Bounds from concavity in the mass-imbalanced Hubbard model on the orthogonal-dimer chain at n = 1

Spin-½ electrons move on an infinite one-dimensional lattice with sites A, B, C and D in each cell. Each cell's bonds, with the far end's cell offset in brackets, are of three types:
  α (sides): A–B, A–C, B–D, C–D
  β (dimers): B–C
  γ (dimers): D–A(1)
Each site has three bonds.

  H = Σ_bonds [−t↑ T↑_ij − t↓ T↓_ij] + Σ_sites U d_i,

with T↑_ij = c†_i↑ c_j↑ + h.c., T↓_ij = c†_i↓ c_j↓ + h.c., n_i = n_i↑ + n_i↓ and d_i = n_i↑ n_i↓. Here t↑ = 1, t↓ = 0.8 and U = 5. There is n = 1 electron per site, with any magnetization, and e is the ground-state energy per site. What do energy bounds at other values of U prove about w = ⟨∂H/∂U⟩ per site, in any ground state at U = 5?

Bounds on e and w are rounded outwards (lower ones down, upper ones up). Gaps come from the printed numbers.

Here w = 0.5⟨d_i on A and D⟩ + 0.5⟨d_i on B and C⟩, averaged over equivalent terms. The ground state at U = 5 is a trial state at any other U, so e(U) ≤ e(5) + (U − 5)w. A lower bound at a larger U therefore limits w from below, and one at a smaller U from above.

Lower bounds come from Anderson's argument. In a symmetry-averaged state equivalent terms have equal means, so one cell of H − μ Σ n_i has the same mean as any cluster operator h with the same total coefficient for each type of term. That mean is at least the lowest level of h over all particle numbers. The equivalent sites are A ~ D and B ~ C. The coefficients are optimized on the sites B0 C0 D0 A1, and then on A0 B0 C0 D0 A1 B1 C1 D1, there with T_ij and S_i·S_j allowed on further pairs (T_ij = Σ_σ (c†_iσ c_jσ + h.c.) and S_i the spin at i), in 13 s a point. Sites are named by position, so B1 is site B of cell 1. Upper bounds are from matrix-product states of bond dimension up to 56. The gap between the two is given relative to the energy that the upper bound gains over uncorrelated sites, filled at random so as to minimize just the on-site terms. These have energy 0.

At U = 5, with sites numbered from 1 as listed, the coefficients on four sites, at μ = 2.54, round to
  h = −3.2(T↓_13 + T↓_23)/2 − 0.8 T↓_12 − 0.8 T↓_34 − 4(T↑_13 + T↑_23)/2 − T↑_12 − T↑_34 + 10.15 d_3 − 0.15 d_4 + 10(d_1 + d_2)/2 − 5.2 n_3 + 0.12 n_4 − 5.08(n_1 + n_2)/2.
With 0, 1, 2, … electrons the lowest levels are about 0.00, −7.40, −11.82, −12.711, −12.709, −12.708, −10.42, −6.96, −0.32. The proved minimum gives e ≥ [−12.7114 + 2.54 × 4]/4 ≥ −0.6379. A separate certificate, not shown, has less rounded coefficients, and its own minimum over all particle numbers gives −0.6373.

At U = 10, the coefficients on four sites, at μ = 5.42, round to
  h = −3.2(T↓_13 + T↓_23)/2 − 0.8 T↓_12 − 0.8 T↓_34 − 4(T↑_13 + T↑_23)/2 − T↑_12 − T↑_34 + 20.09 d_3 − 0.09 d_4 + 20(d_1 + d_2)/2 − 10.9 n_3 + 0.06 n_4 − 10.84(n_1 + n_2)/2.
The levels are about 0.00, −12.33, −19.33, −23.093, −23.093, −23.090, −19.39, −13.81, −3.36. The proved minimum gives e ≥ [−23.0933 + 5.42 × 4]/4 ≥ −0.3534.

The table's other lower bounds, including all those on 8 sites, come from separate certificates that are not shown. Unless stated otherwise, what follows uses the better lower bound in each row.
U | lower bound, 4 sites | lower bound, 8 sites | upper bound | gap
0 | −1.4593 | −1.3069 | – | –
1.25 | −1.1695 | −1.0046 | – | –
2.5 | −0.9430 | −0.7678 | −0.7197 | 6.7%
3.75 | −0.7679 | −0.5884 | – | –
5 | −0.6373 | −0.4686 | −0.4520 | 3.7%
7.5 | −0.4602 | −0.3367 | – | –
10 | −0.3534 | −0.2607 | −0.2563 | 1.7%
15 | −0.2382 | −0.1782 | – | –
20 | −0.1790 | −0.1349 | – | –

The chords from U = 5 are:
  to 0: w ≤ (−0.4520 + 1.3069)/5 ≤ 0.171
  to 1.25: w ≤ (−0.4520 + 1.0046)/3.75 ≤ 0.148
  to 2.5: w ≤ (−0.4520 + 0.7678)/2.5 ≤ 0.127
  to 3.75: w ≤ (−0.4520 + 0.5884)/1.25 ≤ 0.110
  to 7.5: w ≥ (−0.3367 + 0.4520)/2.5 ≥ 0.046
  to 10: w ≥ (−0.2607 + 0.4520)/5 ≥ 0.038
  to 15: w ≥ (−0.1782 + 0.4520)/10 ≥ 0.027
  to 20: w ≥ (−0.1349 + 0.4520)/15 ≥ 0.021
So 0.046 ≤ w ≤ 0.110, from U = 7.5 and 3.75. The trial state has 0.065 (uncertified). With four sites the range is 0.021 to 0.192.

At U = 2.5 the best chords go to 3.75 and 1.25: w ≥ (−0.5884 + 0.7197)/1.25 ≥ 0.105 and w ≤ (−0.7197 + 1.0046)/1.25 ≤ 0.228, against 0.161 in the trial state.
At U = 10 the best chords go to 15 and 7.5: w ≥ (−0.1782 + 0.2563)/5 ≥ 0.015 and w ≤ (−0.2563 + 0.3367)/2.5 ≤ 0.033, against 0.023 in the trial state.
Thus w falls by at least 0.072 from U = 2.5 to 10. Concavity also fills in the table: e(6.25) is at least the average of −0.4686 and −0.3367, so at least −0.4027, and at most −0.4520 + 1.25 × (0.110) ≤ −0.3145.